The lowest band of a two-dimensional electron in a reversing magnetic field

H = −∂²/∂x² + (−i∂/∂y − A(x))² + V(x) acts in the continuum plane. The field B = A′ is −1 for x < 0, 0.5 for 0 < x < 1.5, 0.5 for 1.5 < x < 3.5 and 1 for x > 3.5, and A(0) = 0. V is −0.5 for 0 < x < 1.5, and otherwise 0. Enclose E, the bottom of the spectrum.

Bounds are rounded outwards (lower ones down, upper ones up), and the least values of G and the parabolas' minima are rounded down. Gaps come from the printed numbers.

Here A = −x, ½x, ½x and x − 1.75 in turn. For ψ = e^(iky)f(x), the potential for f is (A − k)² + V, with lowest level E(k). The commutator of the two velocities gives H ≥ B + V ≥ −1. Dropping the field altogether gives −0.104.

From above, take f = 8 + 2x − x² on −2 < x < 4, and 0 elsewhere.
x | ∫f² | ∫f′² | ∫Af² | ∫A²f²
−2 to 0 | 272/5 | 104/3 | 464/15 | 2816/105
0 to 1.5 | 18393/160 | 3/2 | 56727/1280 | 399267/17920
1.5 to 3.5 | 3541/40 | 62/3 | 15737/160 | 514239/4480
3.5 to 4 | 211/160 | 91/6 | 1189/480 | 83607/17920
The best k is ⟨A⟩ ≈ 0.67934, with energy 0.2778 + 0.6503 − 0.4615 − 0.2218 (the last from V), so E ≤ 0.245.

At k = 0.6, for any continuous F, expanding ∫(f′ + Ff)² ≥ 0 bounds E(k) by the least of G = F′ − F² + (A − 0.6)² + V.
x | F | G | least
below −1 | −0.16 + 0.7x | 1.0344 + 1.424x + 0.51x² | 0.040
−1 to −0.5 | −0.22 + 0.64x | 0.9516 + 1.4816x + 0.5904x² | 0.060
−0.5 to 0 | −0.38 + 0.32x | 0.5356 + 1.4432x + 0.8976x² | 0.038
0 to 0.5 | −0.38 + 0.44x | 0.1556 − 0.2656x + 0.0564x² | 0.036
0.5 to 1 | −0.44 + 0.56x | 0.2264 − 0.1072x − 0.0636x² | 0.055
1 to 1.5 | −0.64 + 0.76x | 0.2104 + 0.3728x − 0.3276x² | 0.032
1.5 to 2 | 0.02 + 0.32x | 0.6796 − 0.6128x + 0.1476x² | 0.044
2 to 2.5 | 0.02 + 0.32x | 0.6796 − 0.6128x + 0.1476x² | 0.043
2.5 to 3 | 0.12 + 0.28x | 0.6256 − 0.6672x + 0.1716x² | 0.030
3 to 3.5 | 0.48 + 0.16x | 0.2896 − 0.7536x + 0.2244x² | 0.048
above 3.5 | −2.46 + x | 0.4709 + 0.22x | 1.240
So E(0.6) ≥ 0.030, against an uncertified estimate of 0.135.

Outside −2.5 ≤ k ≤ 4.25, |A − k| ≥ 2.5 for 0 ≤ x ≤ 3.5. Any zero of A − k then has 2.5 magnetic lengths of uniform field on each side. Cut out with Neumann ends, that oscillator starts above 0.98|B|, and the potential is higher everywhere else, so E(k) ≥ 0.98. In between, E(k) − k² is a minimum of functions linear in k, so it's concave and lies above its chords. Fine step potentials bound E(k) at each node:
k | E(k) ≥ | parabola below E back to the last node (rounded) | its minimum
−2.5 | 8.361 | – | –
0.3 | 0.183 | k² − 0.7207k + 0.3092 | 0.183 at 0.3
0.53 | 0.134 | k² − 1.0430k + 0.4059 | 0.133 at 0.52
0.6 | 0.135 | k² − 1.1157k + 0.4444 | 0.133 at 0.558
1 | 0.253 | k² − 1.3050k + 0.5580 | 0.132 at 0.65
1.5 | 0.529 | k² − 1.9480k + 1.2010 | 0.253 at 1
2.5 | 0.904 | k² − 3.6250k + 3.7165 | 0.431 at 1.81
4.25 | 0.999 | k² − 6.6957k + 11.3933 | 0.185 at 3.35
The weakest stretch, 0.6 to 1, gives E ≥ 0.132.

Finite elements at k = 0.559 give E ≤ 0.134196. Adding nodes where the bound is weakest, with each E(k) bounded to five places:
nodes | weakest k | lower | gap/max abs(B) | seconds
2 | 1.42 | −7.1 | 7.2 | 1
4 | 0.41 | −0.10 | 0.23 | 2
7 | 0.53 | 0.1305 | 0.0037 | 3
10 | 0.57 | 0.134138 | 5.8e-5 | 3
With 10 nodes, the parabolas stay above the unrounded upper bound outside [0.53, 0.6], so any minimizing k lies there.

At k = 0.559, ⟨x⟩ ≈ 0.74, ⟨(A − k)²⟩ ≈ 0.149 and E″ ≈ 1.4, and the regions hold 0.22138, 0.56686, 0.20947 and 0.00229 of the state (uncertified). The band dips at least 0.865 below the bulk Landau level 1.